Local energies for the Bose–Hubbard model on a graph of eight sites and ten bonds

The bonds ⟨ij⟩ are 1–2, 1–3, 2–4, 2–5, 3–6, 3–7, 4–7, 5–6, 5–8, 7–8. N bosons have H = −Σ t(bᵢ†bⱼ + bⱼ†bᵢ) + Σ U nᵢ(nᵢ − 1)/2. Enclose the lowest eigenvalue E₀ for
  (a) N = 2; t = 1; U = 4
  (b) N = 2; t = 1; U = 8
  (c) N = 2; t = 2; U = −1 on sites 1, 4, 6, 8 and 1 elsewhere

Bounds are rounded outwards (lower ones down, upper ones up). Percentages come from the rounded numbers as printed.

(a) Use the symmetric wavefunction ψ of the N positions, labelled by the sites' occupations. A hop from a site with n bosons then carries a factor n. No off-diagonal element is positive, so by Perron–Frobenius some ground state is nonnegative and has every symmetry. Up to the site permutations (1 4 8 6)(2 7 5 3) and (1 4)(3 7)(6 8), the amplitudes (with their weights) are ψ₁ on 20000000 (4), ψ₂ on 11000000 (16), ψ₃ on 10010000 (8), ψ₄ on 10001000 (16), ψ₅ on 10000001 (4), ψ₆ on 02000000 (4), ψ₇ on 01100000 (8), ψ₈ on 01001000 (4). The weight w counts the configurations that share an amplitude, times N!/Π nᵢ!. H is symmetric for the squared norm Σ wψ², and ⟨H⟩ = Σ wψ(Hψ)/Σ wψ². On the amplitudes, H acts as
  (Hψ)₁ = 4ψ₁ − 4ψ₂
  (Hψ)₂ = −ψ₁ − ψ₃ − ψ₄ − ψ₆ − ψ₇
  (Hψ)₃ = −2ψ₂ − 2ψ₄
  (Hψ)₄ = −ψ₂ − ψ₃ − ψ₅ − ψ₇ − ψ₈
  (Hψ)₅ = −4ψ₄
  (Hψ)₆ = −4ψ₂ + 4ψ₆ − 2ψ₈
  (Hψ)₇ = −2ψ₂ − 2ψ₄ − 2ψ₇
  (Hψ)₈ = −4ψ₄ − 2ψ₆
The row sums are 0, −5, −4, −5, −4, −2, −6, −6, so E₀ ≥ −6 (Gershgorin).

For any positive ψ, the lowest level is a weighted average of the entry-by-entry ratios Hψ/ψ, as the overlap of ψ with that nonnegative ground state shows. So the least ratio is a lower bound (Barta), while ⟨H⟩ is an upper bound. ψ = (2, 4, 4, 5, 4, 3, 6, 5) gives Hψ = (−8, −20, −18, −23, −20, −14, −30, −26), with ratios of about −4, −5, −4.5, −4.6, −5, −4.67, −5, −5.2. The least gives E₀ ≥ −26/5 = −5.2, and ⟨H⟩ = (−64 − 1280 − 576 − 1840 − 320 − 168 − 1440 − 520)/(16 + 256 + 128 + 400 + 64 + 36 + 288 + 100) = −776/161 ≤ −4.8198.

ψ = (5, 11, 10, 13, 11, 9, 17, 15) gives Hψ = (−24, −54, −48, −64, −52, −38, −82, −70), with ratios of about −4.8, −4.91, −4.8, −4.92, −4.73, −4.22, −4.82, −4.67. The least gives E₀ ≥ −64/13 ≥ −4.9231, and ⟨H⟩ = (−480 − 9504 − 3840 − 13312 − 2288 − 1368 − 11152 − 4200)/(100 + 1936 + 800 + 2704 + 484 + 324 + 2312 + 900) = −5768/1195 ≤ −4.8267.

Hence −4.9231 ≤ E₀ ≤ −4.8267, a gap of 2.0% of the trial energy's depth below the best unsymmetrized configuration (at 0). Numerically (uncertified) E₀ ≈ −4.8296, so the lower bound has 97% of the slack.

(b) Now
  (Hψ)₁ = 8ψ₁ − 4ψ₂
  (Hψ)₂ = −ψ₁ − ψ₃ − ψ₄ − ψ₆ − ψ₇
  (Hψ)₃ = −2ψ₂ − 2ψ₄
  (Hψ)₄ = −ψ₂ − ψ₃ − ψ₅ − ψ₇ − ψ₈
  (Hψ)₅ = −4ψ₄
  (Hψ)₆ = −4ψ₂ + 8ψ₆ − 2ψ₈
  (Hψ)₇ = −2ψ₂ − 2ψ₄ − 2ψ₇
  (Hψ)₈ = −4ψ₄ − 2ψ₆
The row sums are 4, −5, −4, −5, −4, 2, −6, −6, so E₀ ≥ −6.

ψ = (1, 3, 3, 4, 4, 2, 5, 4) gives Hψ = (−4, −15, −14, −19, −16, −4, −24, −20), with ratios of about −4, −5, −4.67, −4.75, −4, −2, −4.8, −5. The least gives E₀ ≥ −5, and ⟨H⟩ = (−16 − 720 − 336 − 1216 − 256 − 32 − 960 − 320)/(4 + 144 + 72 + 256 + 64 + 16 + 200 + 64) = −964/205 ≤ −4.7024.

ψ = (4, 11, 11, 14, 12, 6, 18, 15) gives Hψ = (−12, −53, −50, −67, −56, −26, −86, −68), with ratios of about −3, −4.82, −4.55, −4.79, −4.67, −4.33, −4.78, −4.53. The least gives E₀ ≥ −53/11 ≥ −4.8182, and ⟨H⟩ = (−192 − 9328 − 4400 − 15008 − 2688 − 624 − 12384 − 4080)/(64 + 1936 + 968 + 3136 + 576 + 144 + 2592 + 900) ≤ −4.7212.

Hence −4.8182 ≤ E₀ ≤ −4.7212, a gap of 2.1% of the trial energy's depth below the best unsymmetrized configuration (at 0). Numerically E₀ ≈ −4.7247, so the lower bound has 96% of the slack.

(c) Now
  (Hψ)₁ = −ψ₁ − 8ψ₂
  (Hψ)₂ = −2ψ₁ − 2ψ₃ − 2ψ₄ − 2ψ₆ − 2ψ₇
  (Hψ)₃ = −4ψ₂ − 4ψ₄
  (Hψ)₄ = −2ψ₂ − 2ψ₃ − 2ψ₅ − 2ψ₇ − 2ψ₈
  (Hψ)₅ = −8ψ₄
  (Hψ)₆ = −8ψ₂ + ψ₆ − 4ψ₈
  (Hψ)₇ = −4ψ₂ − 4ψ₄ − 4ψ₇
  (Hψ)₈ = −8ψ₄ − 4ψ₆
The row sums are −9, −10, −8, −10, −8, −11, −12, −12, so E₀ ≥ −12.

ψ = (4, 4, 3, 4, 3, 5, 5, 5) gives Hψ = (−36, −42, −32, −40, −32, −47, −52, −52), with ratios of about −9, −10.5, −10.67, −10, −10.67, −9.4, −10.4, −10.4. The least gives E₀ ≥ −32/3 ≥ −10.6667, and ⟨H⟩ = (−576 − 2688 − 768 − 2560 − 384 − 940 − 2080 − 1040)/(64 + 256 + 72 + 256 + 36 + 100 + 200 + 100) = −2759/271 ≤ −10.1808.

ψ = (13, 15, 12, 15, 12, 18, 19, 19) gives Hψ = (−133, −154, −120, −154, −120, −178, −196, −192), with ratios of about −10.23, −10.27, −10, −10.27, −10, −9.89, −10.32, −10.11. The least gives E₀ ≥ −196/19 ≥ −10.3158, and ⟨H⟩ = (−6916 − 36960 − 11520 − 36960 − 5760 − 12816 − 29792 − 14592)/(676 + 3600 + 1152 + 3600 + 576 + 1296 + 2888 + 1444) = −5547/544 ≤ −10.1966.

Hence −10.3158 ≤ E₀ ≤ −10.1966, a gap of 1.3% of the trial energy's depth below the best unsymmetrized configuration (at −1). Numerically E₀ ≈ −10.1987, so the lower bound has 98% of the slack.